The best order of 7 unequal inverse-square repellers in a quartic well

7 classical particles move on the x axis: 4 of kind A (charge q = 2, trap energy 0.5x⁴), 2 of kind B (charge q = 6, trap energy 1.5x⁴) and 1 of kind C (charge q = 9, trap energy 2.25x⁴). A pair at distance r adds qq′/r². Find the order in the ground state, and enclose its energy E₀.

Bounds, including the cost of other orders, are rounded outwards (lower ones down, upper ones up), and the closest rival's energy down and its slack up. Percentages come from the printed bounds.

In a fixed order each pair energy is convex in x′ − x, so it lies above its tangent at trial positions, a constant force 2qq′/r³. The particles then decouple. With G the net force on one from the others, minimizing qx⁴/4 − Gx gives E ≥ E_trial − Σ [qx⁴/4 − Gx + ¾(G⁴/q)^(1/3)] for that whole order. Take AACABBA at −2.713, −2.066, −1.131, −0.183, 0.658, 1.745, 2.646. For each later particle, a row gives the distance, the pair energy and the force on that particle.
A₁ | 0.647, 9.5555, 29.538 | 1.582, 7.1922, 9.092 | 2.53, 0.6249, 0.494 | 3.371, 1.056, 0.627 | 4.458, 0.6038, 0.271 | 5.359, 0.1393, 0.052
A₂ | 0.935, 20.5897, 44.042 | 1.883, 1.1281, 1.198 | 2.724, 1.6172, 1.187 | 3.811, 0.8262, 0.434 | 4.712, 0.1802, 0.076
C₃ | 0.948, 20.0288, 42.255 | 1.789, 16.8723, 18.862 | 2.876, 6.5285, 4.54 | 3.777, 1.2618, 0.668
A₄ | 0.841, 16.9664, 40.348 | 1.928, 3.2283, 3.349 | 2.829, 0.4998, 0.353
B₅ | 1.087, 30.468, 56.059 | 1.988, 3.0363, 3.055
B₆ | 0.901, 14.7819, 32.812
particle | G | qx³ | slack
A₁ | −40.074 | −39.937 | 0.00021
A₂ | −17.399 | −17.637 | 0.0011
C₃ | −13.191 | −13.021 | 0.00042
A₄ | −0.103 | −0.012 | 0.010
B₅ | 1.91 | 1.709 | 0.0025
B₆ | 31.841 | 31.881 | 1.5×10⁻⁵
A₇ | 37.016 | 37.051 | 1.5×10⁻⁵
The rows' pair energies sum to 19.1717 + 24.3414 + 44.6914 + 20.6945 + 33.5043 + 14.7819, and the trap adds 78.5777. The minimum for AACABBA is therefore in [235.748, 235.763].

trial for AACABBA | lower | upper | gap/E₀
equal spacing 0.9 from −2.8, matched to the equilibrium | 68 | 245 | 75%
equilibrium rounded to 0.1 | 157 | 238 | 34%
equilibrium rounded to 0.01 | 235.38 | 235.78 | 0.17%
equilibrium rounded to 0.001 | 235.748 | 235.763 | 0.0064%

The closest rival, AABBACA, taken at −2.732, −2.094, −1.279, −0.194, 0.642, 1.581, 2.611, has the unbalanced forces −0.024, 0.143, −0.068, −0.096, 0.002, 0.073, 0.017, so it can't go below its energy less its slack, 236.609 − 0.006 = 236.603. Certifying all 54 orders (up to reflection) at their equilibria, in interval arithmetic, took 0.1 s. The table has the lowest 14 and the highest two.
rank | order | spacings | E, at least
1 | AACABBA | 0.65, 0.93, 0.95, 0.84, 1.09, 0.90 | 235.7626
2 | AABBACA | 0.64, 0.81, 1.08, 0.84, 0.94, 1.03 | 236.609
3 | AABBCAA | 0.64, 0.82, 1.11, 1.25, 0.94, 0.65 | 236.93
4 | ABABACA | 0.89, 0.81, 0.81, 0.83, 0.93, 1.03 | 236.97
5 | AACBABA | 0.65, 0.94, 1.24, 0.83, 0.82, 0.90 | 237.01
6 | AABABCA | 0.64, 0.81, 0.82, 0.83, 1.22, 1.03 | 237.36
7 | ABBAACA | 0.89, 1.07, 0.81, 0.59, 0.91, 1.02 | 237.54
8 | AABACBA | 0.64, 0.82, 0.83, 0.95, 1.22, 0.90 | 237.58
9 | ABACABA | 0.90, 0.82, 0.94, 0.94, 0.82, 0.90 | 237.66
10 | AABCABA | 0.64, 0.82, 1.23, 0.95, 0.83, 0.90 | 238.12
11 | AABCBAA | 0.64, 0.82, 1.24, 1.24, 0.82, 0.64 | 238.70
12 | ABAACBA | 0.89, 0.80, 0.59, 0.92, 1.21, 0.90 | 238.94
13 | ABAABCA | 0.89, 0.79, 0.58, 0.80, 1.21, 1.03 | 239.09
14 | AAACBBA | 0.63, 0.59, 0.91, 1.25, 1.10, 0.90 | 239.21
53 | BBAAAAC | 1.05, 0.76, 0.55, 0.54, 0.55, 0.87 | 254.79
54 | BAAAABC | 0.77, 0.55, 0.54, 0.55, 0.77, 1.17 | 256.44
The first equilibrium's energy is at most 235.7627. So 235.7626 ≤ E₀ ≤ 235.7627, and the ground state is AACABBA. Any inequivalent order costs at least 0.84 more, about 0.36% of E₀.